The low levels of He₆H₂¹³⁺ as a piece of the simple cubic lattice

Nuclei 1–8, of charges 2, 2, 1, 2, 2, 1, 2, 2, are fixed at (0,1,1), (1,0,1), (1,1,1), (1,2,1), (2,1,0), (2,1,1), (2,1,2) and (3,1,1), in units of 0.8. An electron in ℝ³, at distances r₁, …, r₈ from them, has H = −½Δ − 2/r₁ − 2/r₂ − 1/r₃ − 2/r₄ − 2/r₅ − 1/r₆ − 2/r₇ − 2/r₈ in atomic units. Which levels lie below −6.48, and in what order?

Bounds are rounded outwards (lower ones down, upper ones up). Gaps come from the printed bounds.

The point group D₂d makes the sites within {1,8}, {2,4,5,7} and {3,6} equivalent. Its 5 symmetry sectors are named here by a function that belongs to each, about the centroid, (s) being the invariant one; (y,z) is 2-fold. The second level of (s) is called 2(s). One s orbital on each of the 8 sites spans 3×(s), 3×(x) and (y,z), and the 24 p orbitals span 4×(s), 4×(x), 7×(y,z), (yz) and (xyz).

The table gives the distances Rᵢⱼ and, from their unrounded values, the potential of the other charges Zⱼ and ⟨H⟩ (rounded up) in each nucleus's own 1s orbital.
site | to 1 | to 2 | to 3 | to 4 | to 5 | to 6 | to 7 | to 8 | Σ Zⱼ/Rᵢⱼ | 1s energy
1 | 0 | 1.13 | 0.8 | 1.13 | 1.79 | 1.6 | 1.79 | 2.4 | 8.48 | −10.2
2 | 1.13 | 0 | 0.8 | 1.6 | 1.39 | 1.13 | 1.39 | 1.79 | 9.16 | −10.8
3 | 0.8 | 0.8 | 0 | 0.8 | 1.13 | 0.8 | 1.13 | 1.6 | 13.5 | −9.93

By Birman–Schwinger, the levels below −(3.6)²/2 are as many as the eigenvalues above 3.6 of Σ ZᵢPᵢₙ/n, where Zᵢ is site i's charge and Pᵢₙ projects on its shell n of Sturmians (hydrogen orbitals with exponent 3.6) in the inner product of −½Δ + 6.48. Past shell N, replacing 1/n by 0 can only lower that count, and by 1/(N+1) only raise it. The larger count is finite once 14/(N+1) < 3.6, from N = 3 on. Interval arithmetic gives these numbers of levels in each sector, and of states in all:
N | (s) | (x) | (y,z) | (yz) | others | states | time
2 | ≥1 | ≥0 | ≥0 | ≥0 | ≥0 | ≥1 | 10 ms
3 | 1–13 | 1–13 | 1–14 | 0–4 | 0–3 | 4–61 | 50 ms
4 | 2–5 | 1–4 | 1–4 | 0–1 | 0 | 5–18 | 70 ms
6 | 3 | 2–3 | 2 | 1 | 0 | 10–11 | 0.1 s
8 | 3 | 3 | 2 | 1 | 0 | 11 | 0.3 s
So exactly 11 states, not counting spin, lie below −6.48.

Moving the exponent from 3.6 until a count changes encloses each level E.
level | N=4 (0.3 s) | N=8 (0.8 s) | N=11 (4.5 s) | functions | last gap/(−E)
1(s) | [−13.7, −12.3] | [−13.442, −13.389] | [−13.431, −13.412] | 608 | 0.1%
2(s) | [−10.8, −6.6] | [−9.48, −9.21] | [−9.424, −9.338] | 608 | 0.9%
3(s) | [−9.14, −5.84] | [−8.19, −8.05] | [−8.160, −8.121] | 608 | 0.5%
1(x) | [−12.2, −9.3] | [−11.53, −11.41] | [−11.499, −11.454] | 608 | 0.4%
2(x) | [−10.2, −5.4] | [−8.65, −8.34] | [−8.58, −8.47] | 608 | 1%
3(x) | [−8.44, −4.14] | [−7.24, −7.00] | [−7.194, −7.132] | 608 | 0.9%
1(y,z) | [−11.4, −8.7] | [−10.68, −10.55] | [−10.648, −10.600] | 1006 | 0.5%
2(y,z) | [−8.41, −5.34] | [−7.868, −7.800] | [−7.855, −7.836] | 1006 | 0.2%
1(yz) | [−7.45, −4.96] | [−7.118, −7.089] | [−7.1137, −7.1081] | 410 | 0.08%
Of 29 pairs of levels in different sectors, these columns order 11, 28 and 29. N = 11 proves 1(s) < 1(x) < 1(y,z) < 2(s) < 2(x) < 3(s) < 2(y,z) < 3(x) < 1(yz).

The first excitation, to 1(x), costs between 1.91 and 1.98.

With all lengths times 0.5, N = 11 gives 1(s) in [−23.297, −23.283], 1(x) in [−17.508, −17.480], 1(y,z) in [−15.614, −15.592], 2(s) in [−12.114, −12.080], 2(x) in [−9.961, −9.933], 3(s) in [−10.722, −10.705], 2(y,z) in [−10.0476, −10.0378], 3(x) in [−8.5286, −8.5188] and 1(yz) in [−9.1796, −9.1770]. So on the way 2(x) crosses 3(s), 2(x) crosses 2(y,z) and 3(x) crosses 1(yz).